Eleven spin-½ electrons on Haldane's sphere at 2l = 10 with Coulomb repulsion in graphene's n = 1 level, total spin 1/2

N = 11 spin-½ electrons share the 11 orbitals of one Landau level on a sphere, a finite shell with l = 5. That is the value 2l = N − 1 of the ferromagnetic ν = 1 state. With n_m the number of pairs of angular momentum 2l − m (spin triplets for odd m, singlets otherwise), and Haldane's pseudopotentials V_m as coefficients,
H = 0.8222 n₀ + 0.6002 n₁ + 0.4745 n₂ + 0.3784 n₃ + 0.3338 n₄ + 0.3065 n₅ + 0.2884 n₆ + 0.2761 n₇ + 0.2678 n₈ + 0.2627 n₉ + 0.2603 n₁₀.
These are the rounded values for 1/r (in units of e²/εℓ) in graphene's n = 1 level (equal parts of n = 0 and n = 1), with r the chord in magnetic lengths ℓ and radius √(9/2). There is no neutralizing background. Bound the lowest energy E with total spin S = 1/2.

Bounds are rounded outwards (lower ones down, upper ones up), and the certificate's constant down. Gaps come from the printed numbers.

The 11 numbers n_m ≥ 0 sum to 55, of which S(S + 1)/2 + 3N(N − 2)/8 = 75/2 are triplets. Spread evenly over the pair states they give 24.779, the mean energy of all 104,544 states with S = S_z = 1/2. The best S = 1/2 vector in 10,762 occupation states (3 s) gives E ≤ 23.394. Gaps to the upper bound are given as shares of the 1.385 gained below that mean.

Minimizing ⟨H⟩ over mean n_m, under conditions that every state obeys, bounds E from below. The rank-k density multipole has the square G_k = 11 + 2 Σ R_k(m) n_m ≥ 0, where the 6j symbol in R_k(m) = 11(−1)^m{5 5 10−m; 5 5 k} makes it a polynomial in x = (10 − m)(11 − m)/60 − 1: R₁ = x, R₂ = (60 x² + x − 20)/39. The spin density gives G′_k = 33 + 2 (Σ_triplet − 3 Σ_singlet) R_k n_m ≥ 0.
With G₁ alone, the minimum 20.664 has n₂ = 4.5, n₃ = 37.5 and n₄ = 13, where R₁ ≈ 0.200, −0.067, −0.300 and G₁ = 0.
With G₁ and G₂ alone, the minimum 22.849 has n₁ = 465/37, n₂ = 455/74, n₃ ≈ 24.93 and n₁₀ = 420/37, where R₂ ≈ −0.115, −0.446, −0.508, 1.000 and G₁ = G₂ = 0.
With G₁, …, G₃ alone, the minimum 23.090 has n₀ ≈ 6.65, n₁ = 115/51, n₃ ≈ 35.25, n₄ = 25/17 and n₁₀ = 619/66, where R₃ ≈ 0.330, −0.462, 0.062, 0.379, −1.000 and G₁ = G₂ = G₃ = 0.
With G₁, …, G₅ alone, the minimum 23.096 has n₀ ≈ 5.70, n₁ = 77/17, n₃ ≈ 32.97, n₄ = 25/17, n₈ = 58/13 and n₁₀ = 129/22, where R₅ ≈ 0.058, −0.288, 0.038, −0.378, 0.141, −1.000 and G₁ = G₂ = G₃ = G₅ = 0.
Each row gives the bound, and the multipole that its minimum violates most (relative to its constant term), both from unrounded n_m.
conditions | E ≥ | gap | worst multipole | time
G_k, k ≤ 1 | 20.664 | 197% | G₂ = −41 | <1 ms
G_k, k ≤ 2 | 22.849 | 39% | G₇ = −29 | <1 ms
G_k, k ≤ 3 | 23.090 | 22% | G₇ = −32 | <1 ms
G_k, k ≤ 4 | 23.090 | 22% | G₇ = −32 | <1 ms
G_k, k ≤ 5 | 23.096 | 22% | G′₂ = −72 | 1 ms
G_k, k ≤ 6 | 23.105 | 21% | G₇ = −28 | 1 ms
G_k, k ≤ 8 | 23.174 | 16% | G′₂ = −33 | 2 ms
all G_k, G′_k | 23.177 | 16% | all ≥ 0 | 4 ms
Onsager's choice, subtracting the potential's own multipole expansion, gives 23.169 (gap 16%).

A rounded certificate for the full linear program subtracts
0.1592 G₁ + 0.0665 G₂ + 0.0123 G₃ + 0.0028 G₅ + 0.0045 G₆ + 0.0025 G₇ + 0.0001 G′₂ + 0.0001 G′₇ − 0.0012 (triplets − 75/2)
from H, leaving the constant −2.77740 and pair energies ≥ 0.47183. So E ≥ 55·0.47183 − 2.77740 ≥ 23.173. The best trial state's excess of 0.221 over that sits, by unrounded values, in G₂ (36%), G₃ (23%), G₆ (13%), G₅ (9%), G₇ (7%) and G₁ (5%), with the other 7% in smaller terms. The unrounded certificate, which isn't printed, proves the stronger 23.177.

For cubic O, O†O + OO† has no three-body part, so it constrains the n_m too. Its positivity for O = a†a†a† (T1: 25 blocks up to 4×4, 30 ms) gives 23.227 (gap 12%). Adding O = a†a†a (T2: 31 blocks up to 11×11, 0.1 s) gives 23.271 (gap 8.9%). In all, 23.271 ≤ E ≤ 23.394, with the lower bound from the run with T2, whose own certificate isn't printed.

The mean n_m for m ≤ 9 at each optimum, and the structure factor from all the unrounded n_m (uncertified):
m | x | spread evenly | linear program | + T1, T2 | best trial
0 | 0.83 | 5.57 | 3.94 | 1.07 | 2.51
1 | 0.50 | 12.95 | 8.28 | 16.08 | 12.79
2 | 0.20 | 4.51 | 3.47 | 3.33 | 5.53
3 | −0.07 | 10.23 | 21.45 | 11.23 | 11.16
4 | −0.30 | 3.45 | 4.96 | 5.20 | 4.28
5 | −0.50 | 7.50 | 3.26 | 5.72 | 7.07
6 | −0.67 | 2.39 | 0.22 | 4.43 | 3.11
7 | −0.80 | 4.77 | 0 | 3.07 | 4.44
8 | −0.90 | 1.33 | 3.55 | 2.85 | 1.73
9 | −0.97 | 2.05 | 4.51 | 1.39 | 2.04
G_k/11 for k = 1, …, 10, linear program: 0, 0, 0, 2.98, 0, 0, 0, 0.24, 1.05, 0.91.
+ T1, T2: 0.00, 0.04, 0.14, 0.32, 0.22, 0.30, 0.47, 0.70, 0.93, 1.09.
Best trial: 0.01, 0.11, 0.38, 0.64, 0.61, 0.56, 0.57, 0.63, 0.70, 0.69.

The same conditions, spin by spin:
S | E ≥ | E ≤
1/2 | 23.271 | 23.394
3/2 | 23.263 | 23.348
5/2 | 23.248 | 23.309
7/2 | 23.229 | 23.261
9/2 | 23.203 | 23.220
11/2 | 23.172 | 23.173
So the ground state has S = 11/2.